Quantum energy of scalar vibrations on the stacked kagome lattice at T = 1/2

The infinite stacked kagome lattice has sites A, B and C in each cell (r₁,r₂,r₃). The bonds are A–A(0,0,1), A–B, A–B(−1,0,0), A–C, A–C(0,−1,0), B–B(0,0,1), B–C, B–C(1,−1,0), C–C(0,0,1) and their translates, where a bare letter means cell 0. Each site has one displacement u, with mass 1. Bonds have energy ½κ(u − u′)², with κ = 1 on every bond. With ħ and Boltzmann's constant 1, bound W, the excess of the quantum over the classical mean energy per mode.

Bounds are rounded outwards (lower ones down, upper ones up), and the gaps between them come from the printed numbers.

W is the mean of g = T(y coth y − 1), y = √x, over the eigenvalues x = ω² of D, the matrix of force constants. As a sum of 2Tx/(x + ν²) over Matsubara frequencies ν, g(x) has derivatives of alternating sign. The largest absolute row sum of D is 12, so x ≤ 12.

Summing the squares in a row of Dᵏ gives the diagonal of D²ᵏ.
D²: 6² + 6×1² = 42; D⁴: 42² + 2×12² + 4×11² + 8×2² + 10×1² = 2578; D⁶: 320² + 2×123² + 4×103² + 8×33² + 2×18² + 8×16² + 24×3² + 2×2² + 14×1² = 186740.

For k = 0, 1, …, the moments mₖ = ⟨xᵏ⟩ begin 1, 6, 42, 320, 2578, 21616, 186740, 1650536. The means of (12 − x)xᵏ begin 6, 30, 184, 1262, 9320, 72652.

A Gauss, Radau or Lobatto rule replaces the spectrum by a few weighted nodes with the same moments up to order K, fixing none, one or both ends of x's range as nodes. The others are the roots of a polynomial that is orthogonal under the weight which vanishes at those ends. The rule integrates a Hermite interpolant of g, whose remainder has one sign, so rules with a node at 0 give lower bounds and the others upper bounds.
K = 1: Lobatto gives (1/2) g(0) + (1/2) g(12), so W ≥ 0.617.
   Gauss gives g(6), so W ≤ 0.744.
K = 2: Radau gives (1/7) g(0) + (6/7) g(7), so W ≥ 0.716.
   Radau gives (6/7) g(5) + (1/7) g(12) ≈ 0.5519 + 0.1765, so W ≤ 0.729.
K = 3: Lobatto gives (17/184) g(0) + 0.83375 g(92/15) + (13/176) g(12) ≈ 0 + 0.63022 + 0.09125, so W ≥ 0.7214.
   Gauss, from the roots of 3x² − 34x + 78, gives 0.4326 g((17 − √55)/3) + 0.5674 g((17 + √55)/3) ≈ 0.1926 + 0.5311, so W ≤ 0.7237.
K = 4: Radau, from the roots of 3x² − 39x + 113, gives (5/113) g(0) + 0.5274796 g((39 − √165)/6) + 0.428273 g((39 + √165)/6) ≈ 0 + 0.30409 + 0.41886, so W ≥ 0.72295.
   Radau, from the roots of 51x² − 513x + 1001, gives 0.324776 g(2.64875) + 0.645530 g(7.41007) + (65/2189) g(12) ≈ 0.12311 + 0.56347 + 0.03669, so W ≤ 0.72327.
K = 5: Lobatto, from the roots of 1001x² − 11848x + 30559, gives 0.03299 g(0) + 0.4326430 g(3.797888) + 0.5188457 g(8.038276) + 0.01552044 g(12) ≈ 0 + 0.2227111 + 0.4811766 + 0.0191747, so W ≥ 0.723062.
   Gauss, from the roots of 65x³ − 1078x² + 5089x − 6058, gives 0.174977 g(1.80623) + 0.5315127 g(5.656841) + 0.29351052 g(9.1215421) ≈ 0.0472564 + 0.3772785 + 0.2985888, so W ≤ 0.723124.
K = 6: Radau, from the roots of 3029x³ − 55315x² + 303190x − 473657, gives 0.01787580 g(0) + 0.2441365 g(2.68136) + 0.5001512 g(6.25121) + 0.2378365 g(9.32924) ≈ 0 + 0.093529 + 0.383653 + 0.245922, so W ≥ 0.723104.
   Radau, from the roots of 6049x³ − 93677x² + 406766x − 433375, gives 0.142895 g(1.58437) + 0.486474 g(5.19114) + 0.364630 g(8.71085) + 0.0060007 g(12) ≈ 0.034267 + 0.322712 + 0.358720 + 0.007414, so W ≤ 0.723113.

Gaps are relative to the last row's midpoint, W ≈ 0.723.
K | W ≥ | W ≤ | gap/W
6 | 0.7231040 | 0.7231129 | 0.0012%
7 | 0.7231068 | 0.7231086 | 0.00025%
8 | 0.72310794 | 0.72310821 | 3.7×10⁻⁵%
These rules and 16 exact moments took 0.08 s. The Wigner–Kirkwood series begins 1 − 7/15 + 64/189 − 1289/4725 ≈ 0.5992. Over a range of T, K = 8 gives:
T | W ≥ | W ≤
2 | 0.243023 | 0.243024
1 | 0.450487 | 0.450488
1/2 | 0.723107 | 0.723109
1/4 | 0.943681 | 0.943745
1/8 | 1.06660 | 1.06721

Taking diagonal elements on C alone, with moments 1, 6, 42, 320, 2578, 21616, …, bounds its kinetic energy per coordinate: 0.61155397 ≤ ⟨p²/2m⟩ ≤ 0.61155411, where classically it is 1/4.